Boundary terms in a cluster bound for the infinite-U Hubbard model on the stub chain at n = 1/3

Spin-½ electrons move on an infinite one-dimensional lattice with sites A, B and C in each cell, and the operators c are projected so that no site is doubly occupied. Each cell's bonds, with the far end's cell offset in brackets, are of two types:
  α (backbone): A–B, B–A(1), with t = 1
  β (stubs): A–C, with t = 0.7
Coordination numbers are 3 for A, 2 for B, and 1 for C.

  H = −Σ_bonds t T_ij,

with T_ij = Σ_σ (c†_iσ c_jσ + h.c.) and n_i = n_i↑ + n_i↓. There are n = 1/3 electrons per site, or 1 per cell, and e is the ground-state energy per site.

Take the cluster B0 A1 B1 C1 A2 B2, with sites numbered 1 to 6 in that order. Sites are named by position, so B1 is site B of cell 1. Which equalities between the means of equivalent operators raise its lower bound on e most, starting from equal weights?

Bounds are rounded outwards (lower ones down, upper ones up). Gaps and percentages come from the printed numbers.

Averaging a ground state over the lattice's symmetries keeps its energy and gives equivalent terms equal means. So if a cluster operator h has the same total coefficient, for each type of term, as one cell of H − μ Σ n_i, then 3e − μ = ⟨h⟩, which is at least the lowest level λ of h over all sectors of particle number and Sᶻ. Each bound has its own best μ, and a cluster's means refer to a mixture of the lowest states of h with the right density. The cluster has the bonds α 12 23 35 56, β 24. Equal weights give
  h = −0.5(T_12 + T_23 + T_35 + T_56) − 0.7 T_24 − μ[0.5(n_2 + n_5) + (1/3)(n_1 + n_3 + n_6) + n_4],
and e ≥ −0.5595 at μ ≈ −0.25. The largest sector has 90 states. Some of the means that should agree are (uncertified)
  T_12 0.587, T_23 0.452, T_35 0.624, T_56 0.743;
  n_2 0.508, n_5 0.479;
  n_1 0.189, n_3 0.305, n_6 0.301.

Upper bounds come from trial states. Uncorrelated sites, filled at random, have energy 0. A Fermi sea with one fixed spin direction on each site (a net spin of 0.17 per site) gives e ≤ −0.5000. Matrix-product states of bond dimension 16 and 40 give e ≤ −0.5027 and −0.5029. A gap is the distance from a lower bound to −0.5029, relative to the energy 0.5029 gained over the uncorrelated sites.

If operators F and G are equivalent in the lattice, a multiple of F − G may be added to h, and the best one forces ⟨F⟩ = ⟨G⟩. We write S_i for the spin at i and S_ij = ½ c†_i σ c_j + h.c. (σ being the Pauli matrices). For the five types of operator whose means disagree most, among simple ones on up to three orbitals, imposing just the most violated relation gives
  T_56 − T_23, with mean 0.291: e ≥ −0.5482;
  T_36 − T_13, with mean 0.171: e ≥ −0.5567;
  n_3 T_24 − n_1 T_24, with mean 0.144: e ≥ −0.5525;
  n_2 T_36 − n_5 T_13, with mean 0.117: e ≥ −0.5561;
  n_3 − n_1, with mean 0.116: e ≥ −0.5570.
Each step below makes such trials and keeps the best, reoptimizing all coefficients. An arrow is a translation, and ~ another symmetry.
step | F | G | their sites | ⟨F⟩, ⟨G⟩ before | both after | lower bound | its rise as a share of the starting gap
1 | T_56 | T_23 | A2 B2 → A1 B1 | 0.743, 0.452 | 0.546 | −0.5482 | 20%
2 | n_3 T_12 | n_6 T_35 | B1 B0 A1 → B2 B1 A2 | 0.210, 0.028 | 0.161 | −0.5388 | 17%
3 | n_3 | n_1 | B1 → B0 | 0.404, 0.193 | 0.348 | −0.5322 | 12%
4 | n_2 T_15 | n_5 T_26 | A1 B0 A2 ~ A2 A1 B2 | 0.236, 0.085 | 0.150 | −0.5300 | 3.9%
5 | S_5·S_16 | S_2·S_16 | A2 B0 B2 ~ A1 B0 B2 | −0.041, −0.120 | −0.075 | −0.5288 | 2.1%
6 | n_1 T_23 | n_3 T_56 | B0 A1 B1 → B1 A2 B2 | 0.188, 0.153 | 0.168 | −0.5277 | 1.9%
7 | n_5 T_13 | n_2 T_36 | A2 B0 B1 ~ A1 B1 B2 | 0.194, 0.149 | 0.172 | −0.5266 | 1.9%
8 | n_1 T_25 | n_6 T_25 | B0 A1 A2 ~ B2 A1 A2 | 0.163, 0.142 | 0.152 | −0.5261 | 0.9%
9 | T_35 | T_12 | B1 A2 → B0 A1 | 0.629, 0.605 | 0.616 | −0.5259 | 0.4%
10 | S_5·S_26 | S_2·S_15 | A2 A1 B2 ~ A1 B0 A2 | −0.114, −0.133 | −0.128 | −0.5253 | 1.1%
11 | n_3 T_24 | n_1 T_24 | B1 A1 C1 ~ B0 A1 C1 | 0.128, 0.107 | 0.121 | −0.5249 | 0.7%
12 | S_5·S_12 | S_2·S_56 | A2 B0 A1 ~ A1 A2 B2 | −0.178, −0.192 | −0.179 | −0.5245 | 0.7%

Steps 2, 4, 5, 6, 7, 8, 10, 11 and 12 bring in operators that h did not contain. Rounded to three decimals, the final certificate, at μ = −0.442, adds to h
  0.421(T_56 − T_23) + 0.204(n_3 T_12 − n_6 T_35) + 0.086(n_3 − n_1) + 0.031(n_2 T_15 − n_5 T_26) + 0.042(S_5·S_16 − S_2·S_16) + 0.037(n_1 T_23 − n_3 T_56) + 0.129(n_5 T_13 − n_2 T_36) − 0.078(n_1 T_25 − n_6 T_25) + 0.175(T_35 − T_12) + 0.377(S_5·S_26 − S_2·S_15) + 0.179(n_3 T_24 − n_1 T_24) + 0.135(S_5·S_12 − S_2·S_56).
With 0, 1, 2, … electrons the lowest levels are about 0.00, −1.132, −1.132, −1.131, −1.01, −0.30, 1.33. The proved minimum gives e ≥ [−1.1317 − 0.442]/3 ≥ −0.5246. A separate certificate, not shown, has less rounded coefficients, and its own minimum over all particle numbers gives −0.5245.

Optimizing the weights of H's terms imposes 6 relations and gives −0.5342. Whole families add to that:
family | more relations | lower bound | share of that gap closed
+ S_k·S_ij | 19 | −0.5237 | 34%
+ n_k T_ij | 19 | −0.5243 | 32%
+ n_i n_j | 6 | −0.5282 | 19%
+ n_k n_i n_j | 5 | −0.5303 | 12%
+ T_ij | 3 | −0.5316 | 8.3%
+ S_i·S_j | 6 | −0.5323 | 6.1%
+ n_k S_i·S_j | 19 | −0.5327 | 4.8%
+ the families on up to two orbitals together | 15 | −0.5265 | 25%
+ the families on up to three orbitals together | 77 | −0.5222 | 38%
The single families' largest mismatches at the optimized weights are S_5·S_26 −0.074 against S_2·S_15 −0.179; n_2 T_15 0.237 against n_5 T_26 0.066; n_2 n_6 0.158 against n_1 n_5 0.116; n_2 n_5 n_6 0.028 against n_1 n_2 n_5 0.007; T_15 0.510 against T_26 0.279; S_5·S_6 −0.007 against S_1·S_2 −0.059; n_1 S_2·S_5 0.000 against n_6 S_2·S_5 −0.021.
The last row took 3 s from a warm start, and the twelve chosen relations reach 94% of its gain over their starting point.

The gap 0.0193 of the best bound splits among the terms of H by the difference of their uncertified means:
term | coefficient per site | mean in the bound | in the best trial state | part of the gap
T_ij on α bonds | −2/3 | 0.6148 | 0.5695 | 0.0302
T_ij on β bonds | −7/30 | 0.4814 | 0.5282 | −0.0109

Result: −0.5222 ≤ e ≤ −0.5029, a gap of 3.8%. The lower bound comes from adding the families on up to three orbitals together, by a separate certificate that is not shown.